Grand potential of free fermions on a three-dimensional net with coordination 6 and 8 at T = 1

The infinite net has sites A and B in each cell (r₁,r₂,r₃). The bonds are A–B, A–B(−1,0,0), A–B(0,−1,0), A–B(−1,−1,0), A–B(−1,0,−1), A–B(0,−1,−1), B–B(0,0,1) and their translates, where a bare letter means cell 0. Spinless fermions hop with the one-particle matrix h, whose elements are −1 on every bond, at zero chemical potential. With Boltzmann's constant 1, bound W = −T ln 2 − Ω, where Ω is the grand potential per site.

Bounds are rounded outwards (lower ones down, upper ones up), and the gaps between them come from the printed numbers.

Over h's eigenvalues ε, Ω = ⟨ε⟩/2 − T⟨ln 2cosh(ε/2T)⟩. So W is the mean of g(x) = ln cosh((1/2)√x) over the spectrum of x = h². As a sum of T ln(1 + x/ν²) over Matsubara frequencies ν, g has derivatives of alternating sign. The absolute entries of h map the site weights (4, 5) to (30, 34), at most 15/2 times as much, so x ≤ 225/4.

Summing the squares in a row of hᵏ gives the diagonal of h²ᵏ.
At A, h²: 6×1² = 6; h⁴: 6² + 8×2² + 26×1² = 94; h⁶: 2×17² + 4×15² + 2×8² + 4×6² + 4×5² + 9×4² + 10×3² + 28×2² + 36×1² = 2232.
At B, h²: 8×1² = 8; h⁴: 8² + 8×2² + 28×1² = 124; h⁶: 2×17² + 6×15² + 3×8² + 2×6² + 4×5² + 28×4² + 10×3² + 24×2² + 22×1² = 2948.

For k = 0, 1, …, the moments mₖ = ⟨xᵏ⟩ begin 1, 7, 109, 2590, 78253, 2710182, 101829766, 4030429396. The means of (225/4 − x)xᵏ begin 197/4, 1139/4, 14165/4, 134869/2, 6766197/4, 101235943/2.

A Gauss, Radau or Lobatto rule replaces the spectrum by a few weighted nodes with the same moments up to order K, fixing none, one or both ends of x's range as nodes. The others are the roots of a polynomial that is orthogonal under the weight which vanishes at those ends. The rule integrates a Hermite interpolant of g, whose remainder has one sign, so rules with a node at 0 give lower bounds and the others upper bounds.
K = 1: Lobatto gives (197/225) g(0) + (28/225) g(225/4), so W ≥ 0.380.
   Gauss gives g(7), so W ≤ 0.699.
K = 2: Radau gives (60/109) g(0) + (49/109) g(109/7), so W ≥ 0.583.
   Radau gives 0.975861 g(1139/197) + 0.0241394 g(225/4) ≈ 0.581198 + 0.073804, so W ≤ 0.656.
K = 3: Lobatto gives 0.4685 g(0) + 0.52259 g(12.436) + 0.008905 g(225/4) ≈ 0 + 0.574 + 0.027, so W ≥ 0.601.
   Gauss, from the roots of 20x² − 609x + 2083, gives 0.8640 g(3.927) + 0.1360 g(26.52) ≈ 0.369 + 0.257, so W ≤ 0.626.
K = 4: Radau, from the roots of 2083x² − 88487x + 607159, gives 0.3538 g(0) + 0.589260 g(8.60436) + 0.056966 g(33.876) ≈ 0 + 0.48635 + 0.12646, so W ≥ 0.6128.
   Radau, from the roots of 45248x² − 1121347x + 3229829, gives 0.8046 g(3.327) + 0.19167 g(21.455) + 0.003750 g(225/4) ≈ 0.2965 + 0.3129 + 0.0115, so W ≤ 0.6209.
K = 5: Lobatto, from the roots of x² − 36.45807x + 216.5852, gives 0.3141 g(0) + 0.60099 g(7.4721) + 0.083142 g(28.986) + 0.001767 g(225/4) ≈ 0 + 0.44267 + 0.16656 + 0.00540, so W ≥ 0.6146.
   Gauss, from the roots of 214797x³ − 11942533x² + 148412796x − 293477705, gives 0.68109 g(2.4329) + 0.28958 g(14.539) + 0.029327 g(38.627) ≈ 0.1890 + 0.3577 + 0.0709, so W ≤ 0.6176.

Gaps are relative to the last row's midpoint, W ≈ 0.616, and some odd K are skipped.
K | W ≥ | W ≤ | gap/W
6 | 0.6159 | 0.6170 | 0.18%
7 | 0.61616 | 0.61656 | 0.065%
8 | 0.61632 | 0.61648 | 0.026%
10 | 0.616386 | 0.616409 | 0.0037%
12 | 0.6163946 | 0.6163981 | 0.00057%
14 | 0.61639589 | 0.61639643 | 8.8×10⁻⁵%
These rules and 14 exact moments took 0.2 s. The high-temperature series begins 7/8 − 109/192 + 259/288 − 190043/92160 ≈ −0.8555, with growing terms from the second on. Over a range of T, K = 8 gives:
T | W ≥ | W ≤
4 | 0.210650 | 0.210651
2 | 0.384947 | 0.384948
1 | 0.61632 | 0.61648
1/2 | 0.8291 | 0.8341
1/4 | 0.963 | 0.987

Now reverse the hopping's sign on the A–B(−1,0,0) bonds.
At A, h²: 6×1² = 6; h⁴: 6² + 26×1² = 62; h⁶: 4×11² + 2×9² + 2×6² + 2×3² + 14×2² + 48×1² = 840.
At B, h²: 8×1² = 8; h⁴: 8² + 28×1² = 92; h⁶: 2×15² + 4×11² + 2×9² + 4×4² + 2×3² + 26×2² + 34×1² = 1316.
The moments become 1, 7, 77, 1078, 17709, 324382, …, first differing at m₂. With the same K for both models, it takes K = 3 to prove that this lowers Ω, by W ≥ 0.642 against the old bound, W ≤ 0.626.